The monomer–dimer gas on a two-dimensional net with coordination 3 and 4

The infinite net has sites A, B, C and D in each cell (r₁,r₂). The bonds are A–C, A–C(0,−1), A–D, A–D(0,−1), B–B(0,1), B–C, B–D(−1,0) and their translates, where a bare letter means cell 0. Dimers cover bonds, no two sharing a site, with activity z = 2. Bound the pressure p = lim (ln Z)/N per site.

Bounds are rounded outwards (lower ones down, upper ones up). Gaps and percentages come from the printed numbers.

By Heilmann–Lieb the matching polynomial's roots are real, with squares x ≤ 4(4 − 1) = 12. So p is the mean of g(x) = ½ ln(1 + 2x), whose derivatives alternate in sign. By Godsil, ⟨xᵏ⟩ counts closed walks of length 2k on the tree of self-avoiding paths.

From A, the paths of 1, 2, … steps number 4, 8, 24, 52, 136, and the closed walks of 2, 4, … steps 4, 4² + 4×2 = 24, 4³ + 2×4×8 + 4×2² + 24 = 168, then 1276 and 10196.
From B, the paths of 1, 2, … steps number 4, 10, 26, 62, 146, and the closed walks of 2, 4, … steps 4, 4² + 2×3 + 2×2 = 26, 4³ + 2×4×10 + 2×3² + 2×2² + 26 = 196, then 1586 and 13368.
From C or D, the paths of 1, 2, … steps number 3, 9, 20, 54, 122, and the closed walks of 2, 4, … steps 3, 3² + 3×3 = 18, 3³ + 2×3×9 + 3×3² + 20 = 128, then 988 and 8010.
With one ring of 4 bonds per cell, the mean first departs from that on the tree of all non-reversing paths at k = 4: 2423/2 − 8×1/4 = 2419/2.

For k = 0, 1, …, the moments mₖ = ⟨xᵏ⟩ begin 1, 7/2, 43/2, 155, 2419/2, 9896, 83567, 721791. The means of (12 − x)xᵏ begin 17/2, 41/2, 103, 1301/2, 4618, 35185.

A Gauss, Radau or Lobatto rule replaces the spectrum by a few weighted nodes with the same moments up to order K, fixing none, one or both ends of x's range as nodes. The others are the roots of a polynomial that is orthogonal under the weight which vanishes at those ends. The rule integrates a Hermite interpolant of g, whose remainder has one sign, so rules with a node at 0 give lower bounds and the others upper bounds.
K = 1: Lobatto gives (17/24) g(0) + (7/24) g(12), so p ≥ 0.469.
   Gauss gives g(7/2), so p ≤ 1.040.
K = 2: Radau gives (37/86) g(0) + (49/86) g(43/7), so p ≥ 0.736.
   Radau gives (289/326) g(41/17) + (37/326) g(12) ≈ 0.781 + 0.183, so p ≤ 0.964.
K = 3: Lobatto gives (607/1648) g(0) + 0.5849 g(206/41) + (107/2288) g(12) ≈ 0 + 0.7026 + 0.0753, so p ≥ 0.777.
   Gauss, from the roots of 37x² − 319x + 321, gives 0.6288 g(1.163) + 0.3712 g(7.458) ≈ 0.378 + 0.514, so p ≤ 0.892.
K = 4: Radau, from the roots of 107x² − 1201x + 2639, gives (736/2639) g(0) + 0.4652 g(2.998) + 0.2559 g(8.226) ≈ 0 + 0.452 + 0.366, so p ≥ 0.818.
   Radau, from the roots of 607x² − 4557x + 3635, gives 0.5638 g(0.9073) + 0.4160 g(6.600) + 0.02024 g(12) ≈ 0.292 + 0.552 + 0.033, so p ≤ 0.877.
K = 5: Lobatto, from the roots of 727x² − 7378x + 14001, gives 0.2538 g(0) + 0.4366 g(2.527) + 0.30115 g(7.6218) + 0.008461 g(12) ≈ 0 + 0.3931 + 0.4198 + 0.0136, so p ≥ 0.826.
   Gauss, from the roots of 1472x³ − 20051x² + 66729x − 30615, gives 0.4442 g(0.5442) + 0.3662 g(4.408) + 0.1896 g(8.669) ≈ 0.164 + 0.418 + 0.276, so p ≤ 0.858.
K = 6: Radau, from the roots of 10205x³ − 165629x² + 761412x − 868803, gives 0.2108 g(0) + 0.3576 g(1.710) + 0.2874 g(5.549) + 0.1442 g(8.971) ≈ 0 + 0.266 + 0.358 + 0.212, so p ≥ 0.836.
   Radau, from the roots of 20305x³ − 255013x² + 758508x − 293115, gives 0.4095 g(0.4529) + 0.35797 g(3.8697) + 0.2289 g(8.237) + 0.003646 g(12) ≈ 0.1320 + 0.3880 + 0.3274 + 0.0059, so p ≤ 0.854.

Gaps are relative to the last row's midpoint, p ≈ 0.843, and some odd K are skipped.
K | p ≥ | p ≤ | gap/p
6 | 0.836 | 0.854 | 2.1%
7 | 0.8381 | 0.8478 | 1.2%
8 | 0.8409 | 0.8465 | 0.66%
10 | 0.8425 | 0.8444 | 0.23%
12 | 0.84304 | 0.84368 | 0.076%
14 | 0.84322 | 0.84346 | 0.028%
16 | 0.843290 | 0.843373 | 0.0098%
These rules and 16 exact moments took 0.7 s. The Mayer series begins 7/2 − 43/2 + 620/3 − 2419 ≈ −2230, with growing terms. At K = 8, knowing only x ≤ 24 gives p ≤ 0.8472, and having no ceiling p ≤ 0.8478, which multiply the gap by 1.1 and 1.2.

The covered share of the sites is ρ = ⟨zx/(1 + zx)⟩. Its derivatives in x alternate too, and the rules without the top node are Padé approximants. These are the first few.
ρ ≤ 7z/(2 + 7z) = 0.8750
ρ ≥ 49z/(14 + 86z) ≥ 0.5268
ρ ≤ (259z + 642z²)/(74 + 638z + 642z²) ≤ 0.7877
ρ ≥ (749z + 3806z²)/(214 + 2402z + 5278z²) ≥ 0.6399
ρ ≤ (10304z + 77061z² + 61230z³)/(2944 + 40102z + 133458z² + 61230z³) ≤ 0.7397
K = 16 gives 0.70038 ≤ ρ ≤ 0.70101. The Bethe approximation, which ignores rings, gives p ≈ 0.84301, and that lies 0.033% of p below the lower bound.